Four spins coupled to one boson mode

X and Z are Pauli matrices, a string is a product of them, and a annihilates a boson. Enclose the lowest eigenvalue E₀ of
  (a) H = −2Z₁Z₃ − 2X₁ − X₂ − 3X₃ − 4X₄ + a†a + (a + a†)(2Z₂ + 2Z₃ + Z₄)
  (b) H = −2Z₁Z₃ − 4X₁ − 3X₂ − 2X₃ − X₄ + a†a + (a + a†)(Z₂ + Z₃ + Z₄)
  (c) H = −2Z₁Z₃ − 3X₁ − 3X₂ − 2X₃ − 2X₄ + 4a†a + (a + a†)(Z₂ + Z₃ + 2Z₄)
  (d) H = Z₁Z₃ − X₁ − 4X₂ − X₃ − 4X₄ + a†a + (a + a†)(2Z₂ + Z₃ + Z₄)

Bounds are rounded outwards (lower ones down, upper ones up). Percentages come from the rounded numbers as printed.

(a) A mode of frequency ω that couples to a spin operator Q has ωa†a + (a + a†)Q = ω(a + Q/ω)†(a + Q/ω) − Q²/ω. The first term is nonnegative, and is dropped. Here Q²/ω is
  (2Z₂ + 2Z₃ + Z₄)²/1 = 9 + 8Z₂Z₃ + 4Z₂Z₄ + 4Z₃Z₄, for a
so H ≥ −9 + K, with K = −2Z₁Z₃ − 2X₁ − X₂ − 3X₃ − 4X₄ − 8Z₂Z₃ − 4Z₂Z₄ − 4Z₃Z₄. On any set of mutually anticommuting strings P, Σ⟨P⟩² ≤ 1, because the operator Σ⟨P⟩P has the mean Σ⟨P⟩² and squares to that same number. These inequalities can be added with weights. The weighted sets
  2 × {Z₁Z₃, X₁}
  2 × {X₂, Z₂Z₃}
  4 × {X₃, Z₂Z₃}
  3 × {X₄, Z₂Z₄}
  3 × {X₄, Z₃Z₄}
add up to 2⟨Z₁Z₃⟩² + 2⟨X₁⟩² + 2⟨X₂⟩² + 4⟨X₃⟩² + 6⟨X₄⟩² + 6⟨Z₂Z₃⟩² + 3⟨Z₂Z₄⟩² + 3⟨Z₃Z₄⟩² ≤ 14. By Cauchy–Schwarz, with each squared coupling divided by its coefficient in that sum,
  ⟨K⟩² ≤ 14·(4/2 + 4/2 + 1/2 + 9/4 + 16/6 + 64/6 + 16/3 + 16/3) = 861/2,
so E₀ ≥ −9 − √1722/2 ≥ −29.7485.

For an upper bound, give the spins (⟨Z⟩, ⟨X⟩) = (0.6, 0.8), (1, 0), (0.96, 0.28), (0.96, 0.28), so that ⟨Q⟩ is 4.88 for a. A coherent state with a = −⟨Q⟩/ω adds −⟨Q⟩²/ω, and ⟨H⟩ = −2·0.6·0.96 − 2·0.8 − 3·0.28 − 4·0.28 − 23.8144 = −28.5264.

Hence −29.7485 ≤ E₀ ≤ −28.5264, a gap of 4.3% of the trial energy's depth below the mean over all spin states with no bosons (at 0). Numerically (uncertified) E₀ ≈ −28.8517, so the lower bound has 73% of the slack.

(b) Here Q²/ω is
  (Z₂ + Z₃ + Z₄)²/1 = 3 + 2Z₂Z₃ + 2Z₂Z₄ + 2Z₃Z₄, for a
so H ≥ −3 + K, with K = −2Z₁Z₃ − 4X₁ − 3X₂ − 2X₃ − X₄ − 2Z₂Z₃ − 2Z₂Z₄ − 2Z₃Z₄. The weighted sets
  3 × {Z₁Z₃, X₁}
  2 × {X₂, Z₂Z₃}
  1 × {X₂, Z₂Z₄}
  1 × {X₄, Z₂Z₄}
  2 × {X₃, Z₃Z₄}
add up to 3⟨Z₁Z₃⟩² + 3⟨X₁⟩² + 3⟨X₂⟩² + 2⟨X₃⟩² + ⟨X₄⟩² + 2⟨Z₂Z₃⟩² + 2⟨Z₂Z₄⟩² + 2⟨Z₃Z₄⟩² ≤ 9. By Cauchy–Schwarz,
  ⟨K⟩² ≤ 9·(4/3 + 16/3 + 9/3 + 4/2 + 1 + 4/2 + 4/2 + 4/2) = 168,
so E₀ ≥ −3 − 2√42 ≥ −15.9615.

For an upper bound, give the spins (⟨Z⟩, ⟨X⟩) = (0.28, 0.96), (0.8, 0.6), (0.96, 0.28), (0.96, 0.28), so that ⟨Q⟩ is 2.72 for a. Then ⟨H⟩ = −2·0.28·0.96 − 4·0.96 − 3·0.6 − 2·0.28 − 0.28 − 7.3984 = −14.416.

Hence −15.9615 ≤ E₀ ≤ −14.416, a gap of 11% of the trial energy's depth below the mean over all spin states with no bosons (at 0). Numerically E₀ ≈ −14.6200, so the lower bound has 87% of the slack.

(c) Here Q²/ω is
  (Z₂ + Z₃ + 2Z₄)²/4 = 3/2 + (1/2)Z₂Z₃ + Z₂Z₄ + Z₃Z₄, for a
so H ≥ −3/2 + K, with K = −2Z₁Z₃ − 3X₁ − 3X₂ − 2X₃ − 2X₄ − (1/2)Z₂Z₃ − Z₂Z₄ − Z₃Z₄. The weighted sets
  6 × {Z₁Z₃, X₁}
  3 × {Z₁Z₃, X₃}
  2 × {X₂, Z₂Z₃}
  4 × {X₂, Z₂Z₄}
  1 × {X₄, Z₂Z₄}
  1 × {X₃, Z₃Z₄}
  3 × {X₄, Z₃Z₄}
add up to 9⟨Z₁Z₃⟩² + 6⟨X₁⟩² + 6⟨X₂⟩² + 4⟨X₃⟩² + 4⟨X₄⟩² + 2⟨Z₂Z₃⟩² + 5⟨Z₂Z₄⟩² + 4⟨Z₃Z₄⟩² ≤ 20. By Cauchy–Schwarz,
  ⟨K⟩² ≤ 20·(4/9 + 9/6 + 9/6 + 4/4 + 4/4 + (1/4)/2 + 1/5 + 1/4) = 2167/18,
so E₀ ≥ −12.4722.

For an upper bound, give the spins (⟨Z⟩, ⟨X⟩) = (−0.6, 0.8), (−0.28, 0.96), (−0.8, 0.6), (−0.8, 0.6), so that ⟨Q⟩ is −2.68 for a. Then ⟨H⟩ = −2·(−0.6)·(−0.8) − 3·0.8 − 3·0.96 − 2·0.6 − 2·0.6 − 0.25·7.1824 = −10.4356.

Hence −12.4722 ≤ E₀ ≤ −10.4356, a gap of 20% of the trial energy's depth below the mean over all spin states with no bosons (at 0). Numerically E₀ ≈ −11.4112, so the lower bound has 52% of the slack.

(d) Here Q²/ω is
  (2Z₂ + Z₃ + Z₄)²/1 = 6 + 4Z₂Z₃ + 4Z₂Z₄ + 2Z₃Z₄, for a
so H ≥ −6 + K, with K = Z₁Z₃ − X₁ − 4X₂ − X₃ − 4X₄ − 4Z₂Z₃ − 4Z₂Z₄ − 2Z₃Z₄. The weighted sets
  2 × {Z₁Z₃, X₁}
  8 × {X₂, Z₂Z₃}
  1 × {X₂, Z₂Z₄}
  7 × {X₄, Z₂Z₄}
  2 × {X₃, Z₃Z₄}
  2 × {X₄, Z₃Z₄}
add up to 2⟨Z₁Z₃⟩² + 2⟨X₁⟩² + 9⟨X₂⟩² + 2⟨X₃⟩² + 9⟨X₄⟩² + 8⟨Z₂Z₃⟩² + 8⟨Z₂Z₄⟩² + 4⟨Z₃Z₄⟩² ≤ 22. By Cauchy–Schwarz,
  ⟨K⟩² ≤ 22·(1/2 + 1/2 + 16/9 + 1/2 + 16/9 + 16/8 + 16/8 + 4/4) = 1991/9,
so E₀ ≥ −20.8736.

For an upper bound, give the spins (⟨Z⟩, ⟨X⟩) = (−0.6, 0.8), (0.96, 0.28), (1, 0), (0.8, 0.6), so that ⟨Q⟩ is 3.72 for a. Then ⟨H⟩ = −0.6 − 0.8 − 4·0.28 − 4·0.6 − 13.8384 = −18.7584.

Hence −20.8736 ≤ E₀ ≤ −18.7584, a gap of 11% of the trial energy's depth below the mean over all spin states with no bosons (at 0). Numerically E₀ ≈ −18.9626, so the lower bound has 90% of the slack.